Quantum free energy of scalar vibrations on a two-dimensional net with coordination 2, 5 and 6 at T = 1/8

The infinite net has sites A, B, C and D in each cell (r₁,r₂). The bonds are A–A(0,1), A–C, A–C(0,−1), A–D, A–D(0,−1), B–C, B–D(−1,0), C–C(0,1), D–D(0,1) and their translates, where a bare letter means cell 0. Each site has one displacement u, with mass 1 on A, B and 4 on C, D. Bonds have energy ½κ(u − u′)², with κ = 1 on every bond. With ħ and Boltzmann's constant 1, bound W, the excess of the quantum over the classical free energy per mode.

Bounds are rounded outwards (lower ones down, upper ones up), and the gaps between them come from the printed numbers.

W is the mean of g = T ln(sinh y/y), y = 4√x, over the eigenvalues x = ω² of D, the matrix of force constants with each row divided by the mass of its site. As a sum of T ln(1 + x/ν²) over Matsubara frequencies ν, g(x) has derivatives of alternating sign. The absolute entries of D map the site weights (4, 1, 1, 1) to (36, 4, 4, 4), at most 9 times as much, so x ≤ 9.

Site A has four springs to mass 4 and two springs to mass 1, so Dᵢᵢ = 6 and (D²)ᵢᵢ = 6² + 4×1/4 + 2×1 = 39.
Site B has two springs to mass 4, so Dᵢᵢ = 2 and (D²)ᵢᵢ = 2² + 2×1/4 = 9/2.
Each of the two sites C and D has two springs to mass 4 and three springs to mass 1, so Dᵢᵢ = 5/4 and (D²)ᵢᵢ = (5/4)² + 2×1/16 + 3×1/4 = 39/16.

For k = 0, 1, …, the moments mₖ = ⟨xᵏ⟩ begin 1, 21/8, 387/32, 9207/128, 244147/512, 6813491/2048, 195659613/8192. The means of (9 − x)xᵏ begin 51/8, 369/32, 4725/128, 87305/512, 1975801/2048, 49626063/8192.

A Gauss, Radau or Lobatto rule replaces the spectrum by a few weighted nodes with the same moments up to order K, fixing none, one or both ends of x's range as nodes. The others are the roots of a polynomial that is orthogonal under the weight which vanishes at those ends. The rule integrates a Hermite interpolant of g, whose remainder has one sign, so rules with a node at 0 give lower bounds and the others upper bounds.
K = 1: Lobatto gives (17/24) g(0) + (7/24) g(9), so W ≥ 0.321.
   Gauss gives g(21/8), so W ≤ 0.490.
K = 2: Radau gives (37/86) g(0) + (49/86) g(129/28), so W ≥ 0.408.
   Radau gives (289/326) g(123/68) + (37/326) g(9) ≈ 0.3329 + 0.1252, so W ≤ 0.459.
K = 3: Lobatto gives (647/2100) g(0) + 0.6212 g(525/164) + (269/3804) g(9) ≈ 0 + 0.349 + 0.078, so W ≥ 0.427.
   Gauss, from the roots of 296x² − 2286x + 2421, gives 0.7383 g(1.267) + 0.2617 g(6.456) ≈ 0.213 + 0.234, so W ≤ 0.447.
K = 4: Radau, from the roots of 29052x² − 260663x + 404835, gives 0.17771 g(0) + 0.62495 g(1.998) + 0.19734 g(6.974) ≈ 0 + 0.2522 + 0.1853, so W ≥ 0.4375.
   Radau, from the roots of 69876x² − 451505x + 412080, gives 0.67272 g(1.0999) + 0.29146 g(5.3616) + 0.035819 g(9) ≈ 0.1739 + 0.2311 + 0.0395, so W ≤ 0.4445.
K = 5: Lobatto, from the roots of x² − 8.00195x + 10.8286, gives 0.14030 g(0) + 0.62084 g(1.7252) + 0.21877 g(6.2768) + 0.020085 g(9) ≈ 0 + 0.2252 + 0.1921 + 0.0221, so W ≥ 0.4394.
   Gauss, from the roots of 27625824x³ − 317149920x² + 920032094x − 566669289, gives 0.52904 g(0.84281) + 0.31743 g(3.3311) + 0.15353 g(7.3063) ≈ 0.11094 + 0.18329 + 0.14851, so W ≤ 0.4428.

Gaps are relative to the last row's midpoint, W ≈ 0.442, and some odd K are skipped.
K | W ≥ | W ≤ | gap/W
6 | 0.4407 | 0.4423 | 0.36%
7 | 0.44108 | 0.44187 | 0.18%
8 | 0.44146 | 0.44180 | 0.077%
10 | 0.441592 | 0.441687 | 0.021%
12 | 0.441622 | 0.441646 | 0.0054%
14 | 0.4416333 | 0.4416400 | 0.0015%
16 | 0.4416351 | 0.4416370 | 0.00043%
18 | 0.44163600 | 0.44163651 | 0.00012%
19 | 0.44163606 | 0.44163634 | 6.3×10⁻⁵%
These rules and 20 exact moments took 0.2 s. The Wigner–Kirkwood series begins 7/8 − 43/20 + 1364/105 − 488294/4725 ≈ −91.63, with growing terms. At K = 8, knowing only x ≤ 18 gives W ≤ 0.44184, and having no ceiling W ≤ 0.44187, which multiply the gap by 1.1 and 1.2.

Doubling the mass of every B changes the moments to 1, 19/8, 359/32, 8881/128, 240523/512, …, and K = 19 then gives 0.40206161 ≤ W′ ≤ 0.40206184. The reduced isotopic partition-function ratio r per B has ln r = 4(W − W′)/T, so 1.266375 ≤ ln r ≤ 1.266392, where Bigeleisen and Mayer's first-order formula gives 2.67.